A wire network of nine cells at flux 1/10 per square

· 1 1 2 ·
· 3 1 4 5
6 7 1 4 8
9 9 · · ·

Equal digits mark the unit squares of one cell, and thin wires follow the cells' outlines. With f = 1/10 flux quanta per square, bound the lowest eigenvalue λ of (−i d/ds − a)², where a is the vector potential along a wire and junctions are Kirchhoff. In a superconductor, λ sets the Little–Parks shift of Tc.

Bounds are rounded outwards (lower ones down, upper ones up). Percentages come from the printed bounds.

From the picture's lower left corner, the junctions are at A(3, 4), B(1, 3), C(3, 3), D(4, 3), E(1, 2), F(2, 2), G(4, 2), H(5, 2), I(0, 1), J(1, 1), K(2, 1), L(3, 1), M(4, 1). A ring of length P whose flux is δ from an integer costs at least (2πδ/P)². Share out each wire's kinetic energy among rings:

cells enclosed | wires | P | flux | level | share | share×level ≥
2 | AC AD CD | 4 | 1/10 | π²/400 | 1/5 | 0.0049
3 | BE BF EF | 4 | 1/10 | π²/400 | 2/5 | 0.0098
5 | DG DH GH | 4 | 1/10 | π²/400 | 3/10 | 0.0074
6 | EI EJ IJ | 4 | 1/10 | π²/400 | 3/10 | 0.0074
8 | GH GM HM | 4 | 1/10 | π²/400 | 1/5 | 0.0049
9 | IJ IK JK | 6 | 1/5 | π²/225 | 3/10 | 0.0131
1, 2 | AB AD BF CD CL FK KL | 12 | 1/2 | π²/144 | 1/5 | 0.0137
1, 3 | AB AC BE CL EF FK KL | 10 | 1/2 | π²/100 | 1/5 | 0.0197
1, 4 | AB AC BF CD DG FK GM KL LM | 12 | 3/5 | π²/225 | 1/5 | 0.0087
4, 5 | CD CL DH GH GM LM | 8 | 3/10 | 9π²/1600 | 1/10 | 0.0055
5, 8 | DG DH GM HM | 6 | 1/5 | π²/225 | 3/10 | 0.0131
6, 9 | EI EJ IK JK | 8 | 3/10 | 9π²/1600 | 2/5 | 0.0222
7, 9 | EF EJ FK IJ IK | 8 | 3/10 | 9π²/1600 | 1/5 | 0.0111
2, 4, 5 | AC AD CL DH GH GM LM | 10 | 2/5 | 4π²/625 | 1/5 | 0.0126
2, 4, 8 | AC AD CL DG GH HM LM | 10 | 2/5 | 4π²/625 | 1/5 | 0.0126
3, 6, 7 | BE BF EI FK IJ JK | 8 | 3/10 | 9π²/1600 | 1/5 | 0.0111
4, 5, 8 | CD CL DH HM LM | 8 | 2/5 | π²/100 | 1/10 | 0.0098

No wire's shares may exceed 1 in all, and each wire collects share×level from every ring through it. The phase θ is for later.

wire | cells beside it | ℓ | θ = 2πf∫x dy | share used | cost per probability
AB | 1 | 3 | −π/5 | 3/5 | 0.0137 + 0.0197 + 0.0087 = 0.0421
AC | 1, 2 | 1 | −3π/5 | 1 | 0.0049 + 0.0197 + 0.0087 + 0.0126 + 0.0126 = 0.0585
AD | 2 | 2 | −4π/5 | 4/5 | 0.0049 + 0.0137 + 0.0126 + 0.0126 = 0.0438
BE | 3 | 1 | −π/5 | 4/5 | 0.0098 + 0.0197 + 0.0111 = 0.0406
BF | 1, 3 | 2 | −2π/5 | 1 | 0.0098 + 0.0137 + 0.0087 + 0.0111 = 0.0433
CD | 2, 4 | 1 | 0 | 4/5 | 0.0049 + 0.0137 + 0.0087 + 0.0055 + 0.0098 = 0.0426
CL | 1, 4 | 2 | −6π/5 | 1 | 0.0137 + 0.0197 + 0.0055 + 0.0126 + 0.0126 + 0.0098 = 0.0739
DG | 4, 5 | 1 | −4π/5 | 1 | 0.0074 + 0.0087 + 0.0131 + 0.0126 = 0.0418
DH | 5 | 2 | −π | 1 | 0.0074 + 0.0055 + 0.0131 + 0.0126 + 0.0098 = 0.0484
EF | 3, 7 | 1 | 0 | 4/5 | 0.0098 + 0.0197 + 0.0111 = 0.0406
EI | 6 | 2 | 0 | 9/10 | 0.0074 + 0.0222 + 0.0111 = 0.0407
EJ | 6, 7 | 1 | −π/5 | 9/10 | 0.0074 + 0.0222 + 0.0111 = 0.0407
FK | 1, 7 | 1 | −2π/5 | 1 | 0.0137 + 0.0197 + 0.0087 + 0.0111 + 0.0111 = 0.0643
GH | 5, 8 | 1 | 0 | 1 | 0.0074 + 0.0049 + 0.0055 + 0.0126 + 0.0126 = 0.0430
GM | 4, 8 | 1 | −4π/5 | 1 | 0.0049 + 0.0087 + 0.0055 + 0.0131 + 0.0126 = 0.0448
HM | 8 | 2 | −π | 4/5 | 0.0049 + 0.0131 + 0.0126 + 0.0098 = 0.0404
IJ | 6, 9 | 1 | 0 | 1 | 0.0074 + 0.0131 + 0.0111 + 0.0111 = 0.0427
IK | 9 | 4 | 2π/5 | 9/10 | 0.0131 + 0.0222 + 0.0111 = 0.0464
JK | 7, 9 | 1 | 0 | 9/10 | 0.0131 + 0.0222 + 0.0111 = 0.0464
KL | 1 | 1 | 0 | 3/5 | 0.0137 + 0.0197 + 0.0087 = 0.0421
LM | 4 | 1 | 0 | 4/5 | 0.0087 + 0.0055 + 0.0126 + 0.0126 + 0.0098 = 0.0492

The cheapest wire bounds the whole, so λ ≥ 0.0404, set by HM. From above, London's trial state has constant modulus. If its phase winds (1, 0, 0, 0, 0, 0, 0, 0, 0) times around the cells, its loop currents 2πj obey Kirchhoff's equations, with lengths as resistances and winding − flux as the source:

10j₁ − j₂ − 2j₃ − 2j₄ − j₇ = 1 − 2/5
−j₁ + 4j₂ − j₄ = −1/10
−2j₁ + 4j₃ − j₇ = −1/10
−2j₁ − j₂ + 6j₄ − j₅ − j₈ = −1/5
−j₄ + 4j₅ − j₈ = −1/10
4j₆ − j₇ − j₉ = −1/10
−j₁ − j₃ − j₆ + 4j₇ − j₉ = −1/10
−j₄ − j₅ + 4j₈ = −1/10
−j₆ − j₇ + 6j₉ = −1/5

Thus j ≈ (0.04300, −0.02383, −0.01391, −0.03834, −0.04611, −0.04745, −0.04163, −0.04611, −0.04818), and Σj×(right side) ≈ 0.06501. Times 4π², over the total length 32, this gives λ ≤ 0.08021. The windings (0, 0, 0, 0, 0, 0, 0, 0, 0) give the next-lowest value, 0.1490.

Solving on each wire gives an exact count. The levels below k² number Σ⌊kℓ/π⌋ plus the negative pivots of the Hermitian matrix with diagonal Σ cot kℓ and off-diagonals −Σexp(iθ)/sin kℓ.

Here every kℓ is below π, so only the pivots count.

k | pivots, A to M | count
0.275 | 6.10, 5.80, 6.38, 6.23, 9.82, 5.74, 8.42, 3.62, 5.15, 4.65, 3.61, 4.76, 0.0054 | 0
0.2751 | 6.10, 5.79, 6.38, 6.22, 9.81, 5.74, 8.41, 3.62, 5.15, 4.65, 3.60, 4.76, −0.00047 | 1

The count gives 0.075625 ≤ λ ≤ 0.075681. The rings reach 53% of that upper bound, and London's exceeds it by 6.0%.

The three methods at this and other fields:

flux f | rings' bound, best shares | λ | London's bound | windings
1/20 | 0.0206 | 0.0361 to 0.0362 | 0.0373 | (0, 0, 0, 0, 0, 0, 0, 0, 0)
1/10 | 0.0435 | 0.075625 to 0.075681 | 0.0803 | (1, 0, 0, 0, 0, 0, 0, 0, 0)
1/5 | 0.0438 | 0.154 to 0.155 | 0.194 | (1, 0, 0, 1, 0, 0, 0, 0, 1)
3/10 | 0.0755 | 0.218 to 0.219 | 0.275 | (2, 0, 0, 1, 0, 0, 0, 0, 1)
2/5 | 0.0556 | 0.224 to 0.225 | 0.366 | (2, 0, 0, 1, 0, 0, 1, 0, 1)
1/2 | 0.0869 | 0.199 to 0.200 | 0.382 | (2, 0, 1, 1, 0, 1, 0, 1, 1)